Exactly solvable pieces for the SU(3) Heisenberg model on the anisotropic J₁–J₂ square lattice, J = (1/4, 3/4, 1)

SU(3) spins, each with three colours, sit on the infinite anisotropic J₁–J₂ square lattice (chains coupled by rungs and diagonals). Its 2D cell has one site (A), and A(1,0) is A shifted by (1,0) cells. Each cell's four bonds form three symmetry classes:
class 1, J₁ = 1/4: A–A(1,0) (making chains)
class 2, J₂ = 3/4: A–A(0,1) (making chains)
class 3, J₃ = 1: A–A(1,1), A–A(1,−1) (second neighbours, making separate nets)
H = Σ J Pᵢⱼ counts each bond once, and Pᵢⱼ swaps two sites' colours. Bound the ground-state energy per site, e.

Decimal bounds are rounded outwards (lower ones down, upper ones up). Gaps and percentages come from the printed numbers.

Let pₖ be the mean of ⟨P⟩ over class k. The classes have 1, 1 and 2 bonds per site, so e = (1/4)p₁ + (3/4)p₂ + 2p₃. An operator inequality on a small piece, averaged over its symmetry copies, constrains p₁, p₂ and p₃ in any state. Minimizing e under such constraints gives a lower bound. A piece's sites are numbered as listed. The sum C of all swaps within a set equals Σ (column − row) over the boxes of its Young diagram, which has at most three rows, and subsets' diagrams combine by the Littlewood–Richardson rule. Diagrams are given by row lengths, in the order of the C terms.

Single bonds allow −1 ≤ p₁, p₂, p₃ ≤ 1, so e ≥ −3, with the optimum p = (−1, −1, −1).

Stars.
(a) On the six-arm star {A, A(1,0), A(−1,0), A(1,1), A(1,−1), A(−1,1), A(−1,−1)}, P₁₂+P₁₃+P₁₄+P₁₅+P₁₆+P₁₇ = C(1…7) − C(2…7) has minimum −2, at [3,3,1] [3,3] (C = 1, 3), [4,2,1] [4,2] (C = 3, 5) and [5,1,1] [5,1] (C = 7, 9), and next −1. Its bonds 1–2, 1–3 (class 1) and 1–4, 1–5, 1–6, 1–7 (class 3) give 2p₁ + 4p₃ ≥ −2, which the last optimum's −6 violates.
(b) The six-arm star {A, A(0,1), A(0,−1), A(1,1), A(1,−1), A(−1,1), A(−1,−1)} has the levels of (a). Its bonds 1–2, 1–3 (class 2) and 1–4, 1–5, 1–6, 1–7 (class 3) give 2p₂ + 4p₃ ≥ −2, which the last optimum's −6 violates.
By (a) and (b), e = (1/8)(2p₁ + 4p₃) + (3/8)(2p₂ + 4p₃) ≥ −1/4 − 3/4 = −1, now at p = (0, 0, −1/2).

Simplices.
(c) On the tetrahedron {A, A(−1,0), A(0,1), A(−1,1)}, P₁₂+P₁₃+P₁₄+P₂₃+P₂₄+P₃₄ = C(1…4) has minimum −2, at [2,1,1], and next 0, at [2,2]. Its bonds 1–2, 3–4 (class 1), 1–3, 2–4 (class 2) and 1–4, 2–3 (class 3) give 2p₁ + 2p₂ + 2p₃ ≥ −2, which the last optimum's −1 satisfies.
They gain nothing, as p = (0, 0, −1/2) still satisfies the one inequality kept for these pieces.

Complete multipartite pieces.
(d) On the square {A, A(2,0), A(1,1), A(1,−1)} (opposite corners first), P₁₃+P₁₄+P₂₃+P₂₄ = C(1…4) − C(3,4) − C(1,2) has minimum −2, at [2,1,1] [2] [1,1] (C = −2, 1, −1) and [2,2] [2] [2] (C = 0, 1, 1), up to swapping like groups of sites, and next 0, for example at [2,1,1] [1,1] [1,1] (C = −2, −1, −1). Its four bonds of class 3 give 4p₃ ≥ −2, which the last optimum's −2 just meets.
They gain nothing, as p = (0, 0, −1/2) still satisfies all 8 inequalities kept for these pieces. The others aren't listed here.

Pieces with weighted inner bonds gain nothing, as p = (0, 0, −1/2) still satisfies all 110 inequalities kept for these pieces, which aren't listed here.

Trial states give upper bounds.
A group of n sites, antisymmetrized in n colours, has P = −1 inside. Between groups of n and m sites with s colours in common, ⟨P⟩ = s/(nm).
Colour {A, A(−1,−1)} with 1,2 and {A(0,1)} with 3, and repeat by (1,0) and (0,3). Then p₁ = (2 × 1/2 + 1)/3 = 2/3, p₂ = (2 × 0 + 1/2)/3 = 1/6 and p₃ = (−1 + 4 × 0 + 1/2)/6 = −1/12, so e ≤ 1/8 = 0.125.
Colour {A, A(−1,0), A(0,−1)} with 1,2,3, and repeat by (1,1) and (1,−2). Then p₁ = (−1 + 2 × 1/3)/3 = −1/9, p₂ = (−1 + 2 × 1/3)/3 = −1/9 and p₃ = (−1 + 5 × 1/3)/6 = 1/9, so e ≤ 1/9 < 0.1112.
Random colours have e = 1, and the second state gains 8/9 on that.

Each row keeps the pieces above it, except in the last column. Gaps run from the exact fractions above to the 1/9 of the second state, relative to that gain.
pieces added | inequalities kept for these pieces (the strongest for each left side) | e ≥ | gap | e ≥ from these and single bonds
single bonds | 6 | −3.0000 | 350% | −3.0000
stars | 18 | −1.0000 | 125% | −1.0000
simplices | 1 | −1.0000 | 125% | −2.5000
complete multipartite pieces | 8 | −1.0000 | 125% | −1.2000
pieces with weighted inner bonds | 110 | −1.0000 | 125% | −1.6591
The last column also rests on:
  p₁ + 4p₂ + 4p₃ ≥ −3, from equal weights on the complete multipartite graph of 1 + 1 + 4 sites {A, A(1,0), A(0,1), A(0,−1), A(1,1), A(1,−1)}
  4p₁ + p₂ + 4p₃ ≥ −3, from equal weights on the complete multipartite graph of 1 + 1 + 4 sites {A, A(0,1), A(1,0), A(−1,0), A(1,1), A(−1,1)}
  p₁ + 2p₂ + 5p₃ ≥ −4, from weights 2 (3–4, 3–5) and 1 (1–2, 1–3, 1–4, 1–5) on the 5-site piece {A, A(1,1), A(1,0), A(0,1), A(0,−1)}
  −2p₁ + 2p₂ + 4p₃ ≥ −4, from weights 1 (1–3, 1–4, 1–5, 2–3, 2–4, 2–5) and −1 (3–4, 3–5) on the square pyramid {A, A(0,2), A(0,1), A(1,1), A(−1,1)}
  −4p₁ − 4p₂ + 4p₃ ≥ −6, from weights 1 (2–4, 2–5, 3–4, 3–5) and −2 (1–2, 1–3, 1–4, 1–5) on the square pyramid {A, A(1,0), A(−1,0), A(0,1), A(0,−1)}
  for simplices, e = (1/2)p₂ + (7/4)p₃ + (1/8)(2p₁ + 2p₂ + 2p₃) ≥ −1/2 − 7/4 − 1/4 = −5/2
  for complete multipartite pieces, e = (3/10)(4p₃) + (11/60)(p₁ + 4p₂ + 4p₃) + (1/60)(4p₁ + p₂ + 4p₃) ≥ −3/5 − 11/20 − 1/20 = −6/5
  for pieces with weighted inner bonds, e = (4/11)(p₁ + 2p₂ + 5p₃) + (3/88)(−2p₁ + 2p₂ + 4p₃) + (1/88)(−4p₁ − 4p₂ + 4p₃) ≥ −16/11 − 3/22 − 3/44 = −73/44
Of the inequalities kept in all rows together, 128 aren't printed above, as no bound in the table needs them.

So −1.0000 ≤ e ≤ 0.1112. The second state leaves slack 20/9 in (a) and 20/9 in (b). Multiplied by 1/8 and 3/8, that is 25% and 75% of the gap of 10/9. With e ≤ 1/9, single bonds and the lettered inequalities force −0.500 ≤ p₃ ≤ 0.493.

Varying J₂ alone also uses:
  2p₁ + 2p₂ + 4p₃ ≥ −2, from equal weights on the eight-arm star {A, A(1,0), A(−1,0), A(0,1), A(0,−1), A(1,1), A(1,−1), A(−1,1), A(−1,−1)}
  p₁ + 4p₂ + 4p₃ ≥ −3, as above
The bound is then a broken line:
J₂ | optimal p | e ≥
0 to 1 | (0, 0, −1/2) | −1
1 to 3/2 | (0, −1/2, −1/4) | −1/2 − (1/2)J₂
3/2 to 2 | (1, −1, 0) | 1/4 − J₂